Weighted clusters for the spin-1/2 Heisenberg model on a 1/9-depleted square lattice, J = (1, 1, 1)

Spins 1/2 sit on an infinite square lattice with 1/9 of its sites removed. Its 2D cell has eight sites (A1 to A4, B1 to B4), and B1(1,0) is B1 shifted by (1,0) cells. Each cell's 14 bonds form three symmetry classes:
class 1, J₁ = 1: A1–B1(1,0), A1–B2, A2–B2(0,1), A2–B3(1,0), A3–B1, A3–B4, A4–B3, A4–B4(0,1) (making octagons)
class 2, J₂ = 1: B1–B3, B2–B4 (making dimers)
class 3, J₃ = 1: A1–A2, A1–A3, A2–A4, A3–A4 (making squares)
H = Σ J Sᵢ·Sⱼ counts each bond once, with ħ = 1. Bound the ground-state energy per site, e.

Bounds are rounded outwards (lower ones down, upper ones up). Unless stated otherwise, gaps and percentages come from the printed numbers.

Let c₁, c₂, c₃ be the means of ⟨S·S⟩ over each class. Then e = c₁ + 0.25 c₂ + 0.5 c₃. Adding angular momenta shows 2c₁ + c₂ ≥ −5/4 on a three-arm star (B1, A3, B3, A1(−1,0)) and 2c₁ + 2c₃ ≥ −3/2 on a four-arm star (A1, A2, A3, B2, B1(1,0)). Multiplying by 0.25 and 0.25 and summing gives e ≥ −0.6875.

Any state bounds e from above. These repeat a unit along the given cell vectors, perhaps with commuting or disjoint gates on top, so that interval arithmetic can evaluate them on the infinite lattice.
optimized unit | repeated by | e ≤
16 unentangled spins | (1,1) (1,−1) | −0.4375 + 10⁻⁶
16 spins with 28 commuting gates exp(−iθSᶻSᶻ), one a bond, in local axes | (1,1) (1,−1) | −0.5777
one 16-site cluster | (1,1) (1,−1) | −0.5719
one 16-site cluster joined by four 4-site gates | (1,1) (1,−1) | −0.6031

For Anderson's cluster bound, spread one cell's total couplings, 8 for c₁, 2 for c₂ and 4 for c₃, over the matching terms in a cluster, to make an operator W. Averaged over its symmetry copies, ⟨W⟩ = 8e in the ground state, so e ≥ λ/8 for its lowest eigenvalue λ. The weights can be tuned, and other terms added with weights that cancel over equivalent places, since neither changes that average. These are six of 49 clusters tried with tuned weights, each the best trade-off of bound and simplicity in its size range, except IV, picked as a weaker contrast:
I, a class-1 bond with four of its five neighbours: A1, B1(1,0), A2, B3(1,0), B2, A3
II, a class-1 bond with its five neighbours and one further site: A1, B1(1,0), A2, B3(1,0), B2, A3, A3(1,0), A4(1,0)
III, a class-1 bond with its five neighbours and four further sites: A1, B1(1,0), A2, B3(1,0), B2, A3, A3(1,0), A4, A4(1,0), B4, B2(0,1)
IV, a class-3 square with its eight neighbours: A1, A2, A4, A3, B1, B2, B3, B4, B1(1,0), B2(0,1), B3(1,0), B4(0,1)
V, a class-1 bond with its five neighbours and six further sites: A1, B1(1,0), A2, B3(1,0), B2, A3, A3(1,0), A4, A4(1,0), B4, A2(0,−1), B2(0,1), B1
VI, a class-3 bond with its six neighbours and eight further sites: A1, A2, A3, A4, B1(1,0), B3(1,0), B2, B2(0,1), B4, B4(0,1), A3(1,0), A4(1,0), B1, B3, A1(−1,0), A2(−1,0)

The table has certified lower bounds on e, with the number of free weights in brackets. The gap is from a row's best bound to the best trial state's energy, relative to that energy's magnitude, 0.6031.
cluster | sites | bonds by class | equal weights | tuned weights | added pair terms | added four-site terms | gap | seconds
I | 6 | 3+1+2 | −0.7175 | −0.6952 (3) | −0.6898 (6) | −0.6897 (12) | 14% | 0.1
II | 8 | 5+1+3 | −0.6965 | −0.6643 (6) | −0.6561 (13) | −0.6552 (47) | 8.6% | 0.3
III | 11 | 7+2+5 | −0.7039 | −0.6535 (11) | −0.6474 (35) | not run | 7.3% | 0.9
IV | 12 | 8+4+4 | −0.6700 | none free | none free | none free | 11% | 0.1
V | 13 | 9+2+5 | −0.6728 | −0.6404 (13) | −0.6341 (54) | not run | 5.1% | 8
VI | 16 | 12+4+6 | −0.6923 | −0.6390 (5) | −0.6365 (12) | not run | 5.5% | 23
On V, tuned weights close 46% of the gap from −0.6728 and added pair terms 9.0%. The 11 sites of III beat the 12 of IV by 0.0226.

Number the sites of V from 1 to 13. Each row's terms share its weight evenly.
for | terms | equal weight | mean in a ground state of that W | tuned weight
c₁ | 1–2 | 8/9 | −0.299 | 1.93
c₁ | 1–5 | 8/9 | −0.304 | 1.79
c₁ | 2–7 | 8/9 | −0.430 | 0.72
c₁ | 3–4 | 8/9 | −0.259 | 0.93
c₁ | 3–12 | 8/9 | −0.454 | 0.63
c₁ | 4–9 | 8/9 | −0.442 | 0.36
c₁ | 5–11 | 8/9 | −0.459 | 0.6
c₁ | 6–10 | 8/9 | −0.349 | 0.53
c₁ | 6–13 | 8/9 | −0.426 | 0.51
c₂ | 2–4 | 1 | −0.436 | 1.24
c₂ | 5–10 | 1 | −0.430 | 0.76
c₃ | 1–3 | 0.8 | −0.311 | 1.58
c₃ | 1–6 | 0.8 | −0.301 | 1.48
c₃ | 3–8 | 0.8 | −0.362 | 0.54
c₃ | 6–8 | 0.8 | −0.351 | 0.42
c₃ | 7–9 | 0.8 | −0.519 | −0.02
Equal weights let c₁ be −0.459 on 5–11 but −0.259 on the equivalent 3–4. Tuning gives these two terms the weights 0.60 and 0.93, and both means become −0.363 in a mixture of the tuned W's lowest states. For total Sᶻ = 1/2, 3/2, 5/2, 7/2, 9/2, W's lowest levels are −5.1229, −5.1229, −4.9876, −4.0915, −2.8578, and no other sector goes below the least of them. With these rounded weights, interval Cholesky factorization proves W ≥ −5.1229, so e ≥ −0.6404.

That optimum still tells apart operators that the lattice makes equivalent. Added terms equalize the sets (a), (b) and (c) in turn, each the best of up to four tried, using eight of the 41 further free weights.
set | added terms | mean just before its turn | weight
(a) | S·S on 1–12 | 0.185 | −0.2
(a) | S·S on 1–13 | 0.178 | −0.28
(a) | S·S on 2–6 | 0.187 | 0.11
(a) | S·S on 3–5 | 0.187 | −0.13
(a) | S·S on 4–8 | 0.206 | −0.07
(a) | S·S on 8–10 | 0.219 | 0.57
(b) | S·S on 4–10 | 0.174 | −0.28
(b) | S·S on 12–13 | 0.225 | 0.28
(c) | S·S on 1–7 | 0.198 | −0.08
(c) | S·S on 1–11 | 0.193 | −0.3
(c) | S·S on 3–9 | 0.224 | 0.38
The 16 earlier weights are now 1.87, 1.64, 0.7, 1.13, 0.58, 0.54, 0.48, 0.58, 0.48, 1.38, 0.62, 1.51, 1.48, 0.51, 0.53, −0.03. With this rounding, W ≥ −5.0874, so e ≥ −0.6360, a gain of 0.0044. With unrounded weights, the three steps bring 51.5%, 31.3% and 17.2% of the gain. The table's −0.6341 comes from a separate certificate, with all 54 free weights tuned to seven decimals.

The best lower bound is the table's entry for V with added pair terms, whose certificate isn't printed. So −0.6341 ≤ e ≤ −0.6031, which is 0.1656 to 0.1966 below the unentangled state's −0.4375. Quantum Monte Carlo on 800 sites at temperature 1/40 gives an uncertified −0.6108 ± 0.0001, 75% of the way from the lower bound to the upper.
uncertified mean | optimum of cluster V | best trial state | difference × coefficient in e
c₁ | −0.3570 | −0.3315 | 0.0255
c₂ | −0.4364 | −0.4264 | 0.0025
c₃ | −0.3358 | −0.3301 | 0.0029
The last column adds up to 0.0309, which differs from cluster V's gap of 0.0310 owing to rounding.

Retuning cluster V, without added terms, at other values of J₂ gives these bounds, beside its uncertified means:
J₂ | e ≥ | c₁ | c₂ | c₃
0.25 | −0.5732 | −0.41 | −0.27 | −0.29
0.5 | −0.5921 | −0.40 | −0.33 | −0.30
0.75 | −0.6147 | −0.38 | −0.39 | −0.32
1.25 | −0.6688 | −0.34 | −0.47 | −0.35
1.5 | −0.6996 | −0.33 | −0.51 | −0.37
2 | −0.7669 | −0.29 | −0.56 | −0.39
Used as a trial state at another J₂, the original ground state has energy e + (0.25 c₂)(J₂ − 1), which can't be below that row's bound. Since e ≤ −0.6031, J₂ = 2 gives c₂ ≥ (−0.7669 + 0.6031)/0.25 ≥ −0.656 and J₂ = 0.25 gives c₂ ≤ (−0.5732 + 0.6031)/(−0.1875) ≤ −0.159.